Ground-state bootstrap of a soft mode with two components

On the whole of ℝ², with ħ = 1, H = ½(p_x² + p_y²) + V and
  V = 3(x² + y²) + 0.5(x² + y²)² + 3x²y² − 3(x + y).
Bound the ground energy E₀ on both sides.

Bounds, including derived ones, are rounded outwards (lower ones down, upper ones up). Widths and growth factors come from the printed numbers, and keep two significant digits.

Expanded, V = 0.5x⁴ + 4x²y² + 0.5y⁴ + 3x² + 3y² − 3x − 3y. The ground state is invariant under (x, y) → (y, x). The partial derivatives of V are
  V_x = 2x³ + 8xy² + 6x − 3
  V_y = 8x²y + 2y³ + 6y − 3
Stationarity, ⟨[H, O]⟩ = 0, gives
  O = xp_x: ⟨p_x²⟩ = 2⟨x⁴⟩ + 8⟨x²y²⟩ + 6⟨x²⟩ − 3⟨x⟩
  O = p_x: 2⟨x³⟩ + 8⟨xy²⟩ + 6⟨x⟩ − 3 = 0
So E₀ = ⟨ε⟩, with ε = 1.5x⁴ + 12x²y² + 1.5y⁴ + 6x² + 6y² − 4.5x − 4.5y.

Every state has ⟨O†O⟩ ≥ 0, and the ground state also has ⟨O†[H, O]⟩ ≥ 0, as O cannot lower its energy. For O = ∂_x + W, with a polynomial W, these are ⟨P⟩ ≥ 0 and ⟨N⟩ ≥ 0, where
  P = xV_x + W² − W_x, N = ½V_xx − 2WV_x + 0.5|∇W|², and likewise in the other variables.

From below:
  O = ∂_x − 0.97 + 2.5x − 0.06y + 0.21x² + 0.62xy + 0.21y²: P₁ = 2.0441x⁴ + 0.2604x³y + 8.4726x²y² + 0.2604xy³ + 0.0441y⁴ + 1.05x³ + 3.0748x²y + 0.9756xy² − 0.0252y³ + 11.8426x² − 1.5028xy − 0.4038y² − 8.27x − 0.5036y − 1.5591
  O = ∂_y − 0.97 − 0.06x + 2.5y + 0.21x² + 0.62xy + 0.21y²: P₂ = 0.0441x⁴ + 0.2604x³y + 8.4726x²y² + 0.2604xy³ + 2.0441y⁴ − 0.0252x³ + 0.9756x²y + 3.0748xy² + 1.05y³ − 0.4038x² − 1.5028xy + 11.8426y² − 0.5036x − 8.27y − 1.5591
  ε − 0.5P₁ − 0.5P₂ = 0.4559x⁴ − 0.2604x³y + 3.5274x²y² − 0.2604xy³ + 0.4559y⁴ − 0.5124x³ − 2.0252x²y − 2.0252xy² − 0.5124y³ + 0.2806x² + 1.5028xy + 0.2806y² − 0.1132x − 0.1132y + 1.5591
This equals 1.507 + vᵀGv, where the positive pivots of G's Gaussian elimination show that it is a sum of squares:
  v = (y², xy, x², y, x, 1), G = [0.4559, −0.1302, 0.41, −0.2562, −0.25, −0.071; −0.1302, 2.7074, −0.1302, −0.7626, −0.76, 0.33; 0.41, −0.1302, 0.4559, −0.2526, −0.2562, −0.071; −0.2562, −0.7626, −0.2526, 0.4226, 0.4214, −0.0566; −0.25, −0.76, −0.2562, 0.4214, 0.4226, −0.0566; −0.071, 0.33, −0.071, −0.0566, −0.0566, 0.0521], pivots ≈ 0.46, 2.7, 0.087, 0.0091, 0.0013, 0.0046
Hence E₀ ≥ 1.507.

From above:
  O = ∂_x + 3.3x: N₃ = −13.2x⁴ − 52.8x²y² − 36.6x² + 4y² + 19.8x + 8.445
  O = ∂_y + 3.3y: N₄ = −52.8x²y² − 13.2y⁴ + 4x² − 36.6y² + 19.8y + 8.445
  −ε − 0.17N₃ − 0.17N₄ − 0.17V_x − 0.17V_y = 0.744x⁴ + 5.952x²y² + 0.744y⁴ − 0.34x³ − 1.36x²y − 1.36xy² − 0.34y³ − 0.458x² − 0.458y² + 0.114x + 0.114y − 1.8513
This equals −2 + vᵀGv:
  v = (y², xy, x², y, x, 1), G = [0.744, 0, 0.68, −0.17, −0.11, −0.3; 0, 4.592, 0, −0.57, −0.57, −0.08; 0.68, 0, 0.744, −0.11, −0.17, −0.3; −0.17, −0.57, −0.11, 0.142, 0.08, 0.057; −0.11, −0.57, −0.17, 0.08, 0.142, 0.057; −0.3, −0.08, −0.3, 0.057, 0.057, 0.1487], pivots ≈ 0.74, 4.6, 0.12, 0.016, 0.0094, 0.0097
Hence E₀ ≤ 2.

Give weight 1 to x and y and weight 2 to each momentum. Both conditions, for all O up to a total weight, and stationarity, for products of two such O, form a semidefinite program in the moments. Its least and greatest ⟨H⟩ bound E₀, and its duals are checked exactly. The width between the bounds is relative to the zero-point energy, E₀ − min V ≈ 2.97.

constraints | free moments | lower | upper | width | seconds
⟨V⟩ with position moments only | 8 | −1.3122 | none | — | 0.01
weight 2, without ⟨O†[H, O]⟩ ≥ 0 | 7 | 1.52 | none | — | 0.01
weight 2 (8 operators) | 10 | 1.52 | 1.87 | 0.12 | 0.02
weight 3 (16 operators) | 20 | 1.65312 | 1.6592 | 0.0020 | 0.05
weight 4 (30 operators) | 30 | 1.6540754 | 1.654113 | 1.3×10⁻⁵ | 0.2
weight 5 (50 operators) | 48 | 1.65407745 | 1.65407746 | 3.4×10⁻⁹ | 0.6

Trial states give E₀ ≤ 1.676 (Hartree product) and E₀ ≤ 1.65407746 (44 oscillator states a variable). The bootstrap's upper bound passes the first at weight 3.

With constraints left out at weight 3, each bound's distance from the opposite end of the best interval, [1.65407745, 1.65407746], grows by the factor in brackets:

restriction | lower | upper
momenta appear in no product | 1.6500 (×4.3) | 1.87 (×42)
no O above weight 2 mixes variables | 1.580 (×77) | 1.78 (×25)
⟨O†O⟩ only without momenta | 0.42 (×1300) | 1.81 (×30)
⟨O†[H, O]⟩ ≥ 0 only to weight 2, stationarity kept | 1.52 (×140) | 1.87 (×42)
⟨O†O⟩ only to weight 2 | 1.52 (×140) | 1.85 (×38)

The same constraints bound other means. The further columns are uncertified.

mean of | certified at weight 3 | a loose optimum at weight 2, without ⟨O†[H, O]⟩ ≥ 0 | Hartree product state
x | [0.32955, 0.33003] | 0.32 | 0.32
x² | [0.2716, 0.2728] | 0.28 | 0.27
xy | [0.0967, 0.0979] | 0.088 | 0.10
x⁴ | [0.1949, 0.1974] | 0.19 | 0.18
p_x² | [1.5458, 1.5512] | 1.42 | 1.56

The covariance of x and y is in [−0.0123, −0.0107], so they are anticorrelated. O = x − y + 0.01x² − 0.01y² − 0.03x³ + 0.11x²y − 0.11xy² + 0.03y³ has zero mean, ⟨O[H, O]⟩ ≤ 0.951 and ⟨O²⟩ ≥ 0.3305, so E₁ − E₀ ≤ 2.878 (diagonalization gives 2.846). The variance of x is at least 0.162, so the dipole sum rule makes its polarizability at least 4 × 0.162² ≥ 0.104.